Band minimum with Rashba spin–orbit coupling, in a rectangular lattice with plane group p2mm

A spin-½ particle in the infinite plane has H = p² + p₁σy − p₂σx + V, where p₁ and p₂ are the components of −i∇ along ∇x and across it (on the side of ∇y), and

V = 0.4 C₁ + 0.3 C₂ − 0.2 C₃
C₁ = cos x
C₂ = cos x cos y
C₃ = cos 2y

The coordinates are the phases bᵢ·r of the cell's reciprocal basis, so ∇² = ∂x² + 0.5∂y², with energies in units of ħ²b₁²/2m. Reciprocal vectors G = (h, j) have integer entries, and |G|² = h² + 0.5j². Bound its least energy E₁ over all Bloch vectors.

Bounds are rounded outwards (lower ones down, upper ones up), and squared distances are rounded up. Percentages come from the printed numbers.

Term by term, V ≥ v = −(0.4×1 + 0.3×1 + 0.2×1) = −0.9. First bound E₀, the least energy of p² + V, whose eigenfunction is positive and so fully symmetric.

function | t = p² | mean square
f₁ = 1 | 0 | 1
f₂ = cos y | 0.5 | 1/2
f₃ = cos x | 1 | 1/2
f₄ = cos x cos y | 1.5 | 1/4
f₅ = cos 2y | 2 | 1/2
f₆ = cos x cos 2y | 3 | 1/4
f₇ = cos 2x | 4 | 1/2
f₈ = cos 2x cos y | 4.5 | 1/4

C₁f₁ = f₃
C₂f₁ = f₄
C₃f₁ = f₅
Vf₁ = 0.4 f₃ + 0.3 f₄ − 0.2 f₅
C₁f₃ = (1/2) f₁ + (1/2) f₇
C₂f₃ = (1/2) f₂ + (1/2) f₈
C₃f₃ = f₆
Vf₃ = 0.2 f₁ + 0.15 f₂ − 0.2 f₆ + 0.2 f₇ + 0.15 f₈

Orthogonal to f₁ and f₃, p² + V ≥ t + v ≥ 0.5 − 0.9 = −0.4. So E = −0.419 is a lower bound if the Schur complement of p² + V − E on f₁ and f₃ is nonnegative. Each other function lowers that by at most the product of its couplings over t + v − E, which leaves [[a, b], [b, c]], with
a = 0.419 − 0.0225/1.019 − 0.02/1.519 ≥ 0.3837
c = 0.7095 − 0.01125/0.019 − 0.01/2.519 − 0.02/3.519 − 0.005625/4.019 ≥ 0.1063
b = 0.2
As a > 0 and ac ≥ b², E₀ ≥ −0.419. From above, f₁ + u f₃ has energy (0.4 u + 0.5 u²)/(1 + 0.5 u²), and u = −0.37 gives E₀ ≤ −0.074. More functions give −0.1124 ≤ E₀ ≤ −0.1123.

Without V the least energy is min [p² − |p|] = −0.25, so E₁ ≥ −1.150. Multiplying the minimizing spinor plane wave by that eigenfunction gives E₁ ≤ E₀ − 0.25 ≤ −0.362. Completing squares, H = (p₁ + 0.5σy)² + (p₂ − 0.5σx)² − 0.5 + V. A gauge field, even a matrix one, can't bring the kinetic energy below that of the spinor's modulus, so this diamagnetic inequality gives E₁ ≥ E₀ − 0.5 ≥ −0.613. Or give a share s of p² to the spin terms and the rest to V, and add the two parts' least energies. These rows include the best of s = 0.1, 0.2, …, 0.9:

s | spin part ≥ | lattice part ≥ | E₁ ≥
0.4 | −0.625 | −0.197 | −0.822
0.6 | −0.417 | −0.288 | −0.705
0.8 | −0.313 | −0.444 | −0.757

V's symmetries, with the spin turned to match, and time reversal leave 1/4 of the zone, a quadrilateral with corners Γ = (0, 0), Y = (0, 1/2), X = (1/2, 0) and S = (1/2, 1/2). Keep 130 spinor waves, and use H ≥ p² − |p| − 0.9 on the rest, with |p| ≥ |G| − max |k|, in a Schur complement at energy 0.4, to get a lower matrix. Cut the domain into cells, and let μ be the lower matrix's least eigenvalue at k, which is at most the lowest band there. For any point c, μ − |k − c|² is concave in k, so its least value at the corners bounds the whole cell. With rounded entries, eight triangles give E₁ ≥ −0.477:

corners | μ there | c | squared distance to c | least difference
Γ, Y, (1/4, 1/4) | −0.409, −0.429, −0.443 | (0.11, 0.29) | 0.055, 0.035, 0.021 | −0.464
Γ, (1/4, 0), (1/4, 1/4) | −0.409, −0.423, −0.443 | (0.17, 0.17) | 0.044, 0.021, 0.010 | −0.453
(1/4, 0), X, (1/4, 1/4) | −0.423, −0.433, −0.443 | (0.36, 0.14) | 0.022, 0.030, 0.019 | −0.463
(1/4, 1/4), Y, (1/4, 1/2) | −0.443, −0.429, −0.447 | (0.16, 0.39) | 0.018, 0.032, 0.015 | −0.462
(1/4, 1/4), (1/4, 1/2), (3/8, 3/8) | −0.443, −0.447, −0.455 | (0.32, 0.39) | 0.015, 0.011, 0.004 | −0.459
(1/4, 1/4), X, (1/2, 1/4) | −0.443, −0.433, −0.450 | (0.39, 0.19) | 0.022, 0.031, 0.014 | −0.465
(1/4, 1/4), (1/2, 1/4), S | −0.443, −0.450, −0.459 | (0.4, 0.4) | 0.034, 0.022, 0.015 | −0.477
(3/8, 3/8), (1/4, 1/2), S | −0.455, −0.447, −0.459 | (0.4, 0.5) | 0.009, 0.023, 0.010 | −0.470

Ritz's value at about (0.500, 0.463), found by the bisection below, gives E₁ ≤ −0.458951. The slack is the distance to the best upper bound, as a share of E₀ − E₁ ≈ 0.347. Now bisect the worst cell repeatedly, each half keeping its parent's bound if that is better. Here the corner values and distances aren't rounded.

method | E₁ ≥ | slack | time
diamagnetic | −0.613 | 44% | –
sharing, s = 0.6 | −0.705 | 71% | –
two triangles | −0.529 | 20% | 30 ms
eight triangles | −0.475 | 4.6% | 0.2 s
30 triangles | −0.45932 | 0.11% | 0.7 s
120 triangles | −0.458954 | 0.00086% | 2.9 s

So −0.458954 ≤ E₁ ≤ −0.458951. At Γ the band is at least −0.409, so the minimum isn't there. The spin terms gain between 1.38 and 1.39 times what they do without V. At other couplings:

spin–orbit terms times | E₀ − E₁ | without V | a near-best k
0.5 | [0.082, 0.083] | 0.063 | (0.13, 0.32)
1 | [0.346, 0.347] | 0.250 | (0.50, 0.46)
1.5 | [0.728, 0.729] | 0.563 | (0.48, 0.11)